Effective mass along ∇x from the ground state's density, in a face-centred orthorhombic lattice with space group Fddd

In the infinite continuum, H = −∇² + (∇²√ρ)/√ρ has ground state √ρ, where

ρ = 1 + 0.4 C₁
C₁ = sin(x + y) sin z + cos(x − y) cos z

The coordinates are the phases of the reciprocal basis vectors, in which ∇² = ∂x² + 1.5∂y² + 2∂z². For small k along ∇x the lowest band is φ|k|². Bound φ = m/m*, which is also a mean-field condensate's superfluid fraction at this density.

Bounds are rounded outwards (lower ones down, upper ones up). Percentages come from the printed numbers.

For periodic u, the state √ρ exp(iκ(x + u)) has energy κ²J, where J = ⟨ρ|∇(x + u)|²⟩ is a mean over the cell. The best u is exact to order κ², so φ = min J. Subdividing the cell proves 0.43 ≤ ρ ≤ 1.57, so φ ≥ 0.43. By Cauchy–Schwarz, any conserved current also gives a lower bound. A uniform one gives φ ≥ 1/⟨1/ρ⟩ ≥ 0.91, and straight streamlines (Leggett) the mean of each line's harmonic mean, φ ≥ 0.91. At fixed x, ρ averages to 1, so no u(x) improves on φ ≤ 1.

Any u has a residual r = ∇·ρ∇(x + u), and correcting it would lower J by exactly ⟨r (−∇·ρ∇)⁻¹ r⟩. Replacing ρ there by its extremes puts the minimum between J − R/0.43 and J − R/1.57, where R = ⟨r (−∇²)⁻¹ r⟩. These four waves are needed, with −∇²f = tf:

wave | t | mean square
f₁ = cos(x + y) sin z − sin(x − y) cos z | 4.5 | 1/2
f₂ = cos 2x sin 2y | 10 | 1/4
f₃ = cos 2x sin 2z | 12 | 1/4
f₄ = sin 2x cos 2y cos 2z | 18 | 1/8

∇x·∇C₁ = f₁. So u = 0 has r = 0.4 f₁ and R = 0.4²×(1/2)/4.5 ≈ 0.01778, giving 0.958 ≤ φ ≤ 0.989. Next vary u in f₁.

−∇·(C₁∇f₁) = (5/2) f₂ + 3 f₃ − (9/2) f₄

With coefficient c₁, J = 1 − 0.4 c₁ + 2.25 c₁². Near its minimum, u = 0.089 f₁ has J ≈ 0.98222 and
r = −0.0005 f₁ − 0.089 f₂ − 0.1068 f₃ + 0.1602 f₄.
Then R ≈ 0.0006139 (38.708% from f₃, 32.257% from f₂, 29.031% from f₄ and the rest from f₁), so 0.9807 ≤ φ ≤ 0.9819. The best u has the symmetry of ∇x·∇ρ, and all such waves up to a cutoff give:

symmetrized waves in u | J ≤ | φ ≥ | φ ≤ | width/(1 − φ) | time
1 with t ≤ 4.5 | 0.9823 | 0.9807 | 0.9819 | 6.5% | 0.8 ms
3 with t ≤ 12 | 0.98178 | 0.98127 | 0.98165 | 2.1% | 0.7 ms
7 with t ≤ 18 | 0.981582 | 0.981519 | 0.981565 | 0.25% | 0.9 ms
16 with t ≤ 38 | 0.9815547 | 0.9815481 | 0.9815529 | 0.026% | 9 ms
36 with t ≤ 60.5 | 0.98155160 | 0.98155139 | 0.98155154 | 0.00081% | 1 ms

So 1.01879520 ≤ m*/m ≤ 1.01879536. Second order in ρ − 1 gives 1 − 0.01778, which is provably too high, by about 3.6% of 1 − φ. Along ∇y, φ lies in [0.9722, 0.9723], so that direction is heavier. Along ∇z, φ lies in [0.9629, 0.9630], so that direction is heavier.

Changing the modulation gives:

ρ | second order | certified φ
1 + 0.2 C₁ | 0.9956 | [0.9955, 0.9956]